Quantum Max Cut on a polyhedron of 16 triangles and 2 quadrilaterals

On 12 qubits, hᵢⱼ = (1 − SWAPᵢⱼ)/2 projects on a singlet. Bound the top eigenvalue λ of Σ hᵢⱼ over the 28 edges 1–2, 1–4, 1–7, 2–3, 2–5, 2–6, 2–7, 3–4, 3–5, 4–5, 4–7, 4–8, 5–6, 5–8, 5–11, 6–7, 6–9, 6–10, 6–11, 7–8, 7–9, 8–9, 8–11, 8–12, 9–10, 9–12, 10–11, 11–12.

Bounds are rounded outwards (lower ones down, upper ones up). Percentages come from the printed bounds, and the share of λ that the matching achieves is rounded down.

Any state's score bounds λ from below. A maximum cut, {1,3,5,6,7,8,10,12} | {2,4,9,11}, misses 1–7, 3–5, 5–6, 5–8, 6–7, 6–10, 7–8, 8–12, and scores 20/2 as a product state. Singlets on the matching 1–4, 2–3, 5–11, 6–10, 7–9, 8–12 leave 1/4 on the other edges, and score 6 + 22/4 = 11.5.

From above, a star of d edges has Σh ≤ (d+1)/2, so the positive parts of 2⟨h⟩ − 1 form a fractional matching. Its dual, yᵢ + yⱼ ≥ 1 with y = 1/2 on every vertex, gives λ ≤ (28 + 6)/2 = 17.

Squares of Hermitian operators are nonnegative, and expand by h² = h and {hᵢⱼ, hᵢₖ} = (hᵢⱼ + hᵢₖ − hⱼₖ)/2. Images are under the 8 symmetries generated by (1 3)(5 7)(9 11), (2 4)(6 8)(10 12) and (1 12 3 10)(2 9 4 11)(5 6 7 8).
  (5 − 3(h₁,₂ + h₁,₄) − 2h₁,₇)² = 25 − 13.5(h₁,₂ + h₁,₄) − 10h₁,₇ − 4.5h₂,₄ − 3(h₂,₇ + h₄,₇), weight 5, 4 images
  (7 − 3(h₁,₂ + h₂,₃ + h₂,₆) − 2(h₂,₅ + h₂,₇))² = 49 − 18(h₁,₂ + h₂,₃ + h₂,₆) − 13(h₂,₅ + h₂,₇) − 4.5(h₁,₃ + h₁,₆ + h₃,₆) − 3(h₁,₅ + h₁,₇ + h₃,₅ + h₃,₇ + h₅,₆ + h₆,₇) − 2h₅,₇, weight 10, 4 images
  (7 − 2(h₁,₇ + h₂,₇ + h₄,₇ + h₇,₉) − 3(h₆,₇ + h₇,₈))² ≤ 49 − 12(h₁,₇ + h₂,₇ + h₄,₇ + h₇,₉) − 16.5(h₆,₇ + h₇,₈) − 2(h₁,₂ + h₁,₄) − 3(h₂,₆ + h₄,₈ + h₆,₉ + h₈,₉) (non-edges dropped), weight 8, 4 images
  (3 − 2(h₁,₂ + h₁,₇ + h₂,₇))² = 9 − 6(h₁,₂ + h₁,₇ + h₂,₇), weight 10, 8 images
The weighted sum is ≥ 0, with constant 4×5×25 + 4×10×49 + 4×8×49 + 8×10×9 = 4748. Dropping non-edges, each coefficient of −h should reach 324:
  8 edges like 1–2: 5×13.5 + 10×18 + 8×2 + 10×6 = 323.5, short by 0.5 each
  1–7, 3–5, 6–10, 8–12: 5×10 + 2×10×3 + 8×12 + 2×10×6 = 326
  8 edges like 2–5: 5×3 + 10×13 + 8×12 + 8×3 + 10×6 = 325
  2–6, 4–8, 5–11, 7–9: 10×18 + 2×8×3 + 8×12 = 324
  5–6, 5–8, 6–7, 7–8: 2×10×3 + 2×8×16.5 = 324
Since h ≤ 1, λ ≤ (4748 + 4)/324 < 14.6667.

Diagonalization certifies 13.2323 ≤ λ ≤ 13.2324. Measured from the lower end, the stars are 28% off and these squares 11%. At level k of a hierarchy, a semidefinite program finds the best sum of squares of degree-k polynomials in Paulis or swaps:
  Pauli level 1 (15 moments): λ ≤ 18.2181, 38% off
  swap level 1 (243 moments, 0.1 s): λ ≤ 13.6119, 2.9% off
  Pauli level 2 (243 moments, 0.2 s): λ ≤ 13.4669, 1.8% off

Uncertified ⟨h⟩ at swap level 1 (in brackets, the top eigenstate), for one edge of each symmetry class: 0.64 (0.67) on 1–2, 0.45 (0.48) on 1–7, 0.34 (0.18) on 2–5, 0.42 (0.52) on 2–6, 0.57 (0.62) on 5–6. The relaxation puts 4.008 on the 10 pairs within {1…5}, where a total spin ≥ 1/2 allows (5 − 1)(5 + 3)/8 = 4. That constraint with its symmetry images gains almost nothing.

Total spin 6 scores 0. For each lower total spin S, the top eigenvalue, and its bound from swap level 1 with ⟨hS²⟩ = S(S+1)⟨h⟩ imposed:
  S = 5, irrep [11,1], dimension 12 − 1 = 11: x/2 ≈ 4.169, where x³ − 16x² + 73x − 76 = 0; bound 4.216
  S = 4, irrep [10,2], dimension 66 − 12 = 54: 7.380; bound 7.617
  S = 3, irrep [9,3], dimension 220 − 66 = 154: 9.937; bound 10.231
  S = 2, irrep [8,4], dimension 495 − 220 = 275: 12.002; bound 12.165
  S = 1, irrep [7,5], dimension 792 − 495 = 297: 13.060; bound 13.315
  S = 0, irrep [6,6], dimension 924 − 792 = 132: 13.232; bound 13.595
Only S = 0 and 1 have bounds reaching λ.

By the printed squares alone, the matching achieves 11.5/14.6667 ≥ 78.4% of λ.